Band bottom of a tetragonal array of quantum dots with space group P4/m

A particle in the infinite continuum has H = −∇²/(4π²) + V. The cell is spanned by perpendicular vectors of lengths 1, 1 and 0.8. With centres in fractional coordinates, V = −0.8 in balls of radius 0.19 centred at (0.2, 1/4, 1/2), (1/4, 0.8, 1/2), (3/4, 0.2, 1/2) and (0.8, 3/4, 1/2); and V = 0 elsewhere. Bound its least energy E₀.

Bounds are rounded outwards (lower ones down, upper ones up), and each term in a sum's upper bound is rounded up. Percentage widths come from the printed numbers.

The balls fill f = 4×(4π/3)×0.19³/0.8 ≈ 0.143655 of the cell. So ⟨V⟩ ≈ −0.114924, its variance is σ² ≈ 0.07873, and −0.8 ≤ E₀ ≤ −0.1149. Wave vectors are listed in the reciprocal basis, so exp(2πi G·r) is periodic for integers G = (h, j, l), and |G|² = h² + j² + 1.5625l². The ground state is periodic, and every wave but the constant has kinetic energy t = |G|² ≥ 1. Temple's bound is ⟨V⟩ − σ²/(1 − 0.8 − ⟨V⟩) ≥ −0.365. Capping all those t at 1 lowers H to 1 + V minus the projector on the constant. So E is a lower bound if 1 + V − E is positive, with harmonic mean at least 1. At E = −0.2535 that mean is 1/(0.143655/0.4535 + 0.856345/1.2535) ≈ 1.00007.

The Fourier coefficients are V(G) = V f F S, where F = 3(sin x − x cos x)/x³ at x = 2π|G| × radius, and S is the mean of exp(−2πi G·r) over the centres. Let w sum |V(G)|² over a set of equivalent G, so that by Parseval the w total σ². Among the first shells, it vanishes for (1, 1, 0) and (1, 1, 1). Off the constant, H ≥ t − 0.8, so by the Schur complement any E below 0.2 with Σ w/(t − 0.8 − E) ≤ ⟨V⟩ − E is a lower bound. Try E = −0.15, with F and w calculated from unrounded values:

G | count | t | x | F | S | w | w/(t − 0.65) ≤
(1, 0, 0) | 4 | 1 | 1.19 | 0.865 | 0.155 | 0.000943 | 0.00270
(0, 0, 1) | 2 | 1.5625 | 1.49 | 0.794 | −1 | 0.01667 | 0.01827
(1, 0, 1) | 8 | 2.5625 | 1.91 | 0.679 | −0.155 | 0.00116 | 0.00061
(2, 0, 0) | 4 | 4 | 2.39 | 0.535 | −0.905 | 0.01235 | 0.00369
(2, 1, 0) | 4 | 5 | 2.67 | 0.447 | −0.448 | 0.00212 | 0.00049
(1, 2, 0) | 4 | 5 | 2.67 | 0.447 | 0.139 | 0.000205 | 0.00005

The remaining 0.04528, or 58% of σ², has t ≥ 5.5625 and adds at most 0.00922. The total, 0.03503, is under ⟨V⟩ − E ≥ 0.03507, so E₀ ≥ −0.15, which beats −0.2535.

In real space, cut out a ball of radius 0.226 around each dot, with a free (Neumann) wall, which can only lower the energy. These don't overlap, and H ≥ 0 between them. At E = −0.4833 the radial solution sin(qr)/r has q ≈ 3.5359, no node, and u′/u ≈ −0.8167 at r = 0.19. The outer solution, with decay rate 4.368 and no slope at the wall, has the lower value −0.8172 there. Joined, they make a positive u with Hu ≥ Eu, so E₀ ≥ −0.4833, which is no better than −0.15.

Now keep all waves below t = Λ, and write [g] for a function's matrix in them. Schur's bound subtracts ([V²] − [V]²)/(Λ − 0.8 − E) from [V]. Capping the kinetic energy at Λ replaces [V] by [1/(Λ + V − E)]⁻¹ − Λ + E, since a positive g is at least [1/g]⁻¹. Either way, E is a lower bound if t plus that matrix has no eigenvalue below E.

waves | Λ | Ritz (upper) | Schur | capped | width/(⟨V⟩ − E₀) | time
1 | 1 | −0.11 | −0.28 | −0.26 | 656% | 3 ms
19 | 3.56 | −0.127 | −0.153 | −0.151 | 105% | 4 ms
47 | 6.25 | −0.1350 | −0.1426 | −0.1420 | 31% | 8 ms
153 | 13 | −0.1373 | −0.1394 | −0.1393 | 8.7% | 34 ms
395 | 24.25 | −0.13756 | −0.13844 | −0.13843 | 3.8% | 0.2 s
1011 | 45 | −0.13779 | −0.13812 | −0.13811 | 1.4% | 2.9 s

So −0.13811 ≤ E₀ ≤ −0.13779. The table's percentages take ⟨V⟩ − E₀ as 0.022866. From 153 waves on, the width falls about as Λ^−1.5. The Ritz state has kinetic energy 0.026, and 20% of its weight in the balls, which fill 14%.

Second-order perturbation theory has Σw/t ≈ 0.00094 + 0.01067 + 0.00045 + 0.00309 + 0.00042 + 0.00004, plus at most 0.00815. Its energy, in [−0.1387, −0.1305], isn't placed on either side of E₀ by these bounds.

At other strengths:

V scaled by | ⟨V⟩ | capped, one wave | E₀ from 395 waves
−1 | 0.1149 | 0.0662 | [0.09697, 0.09751]
0.25 | −0.0287 | −0.0345 | [−0.03006, −0.03001]
1 | −0.1149 | −0.2535 | [−0.13843, −0.13756]
4 | −0.4597 | −2.3922 | [−0.971, −0.948]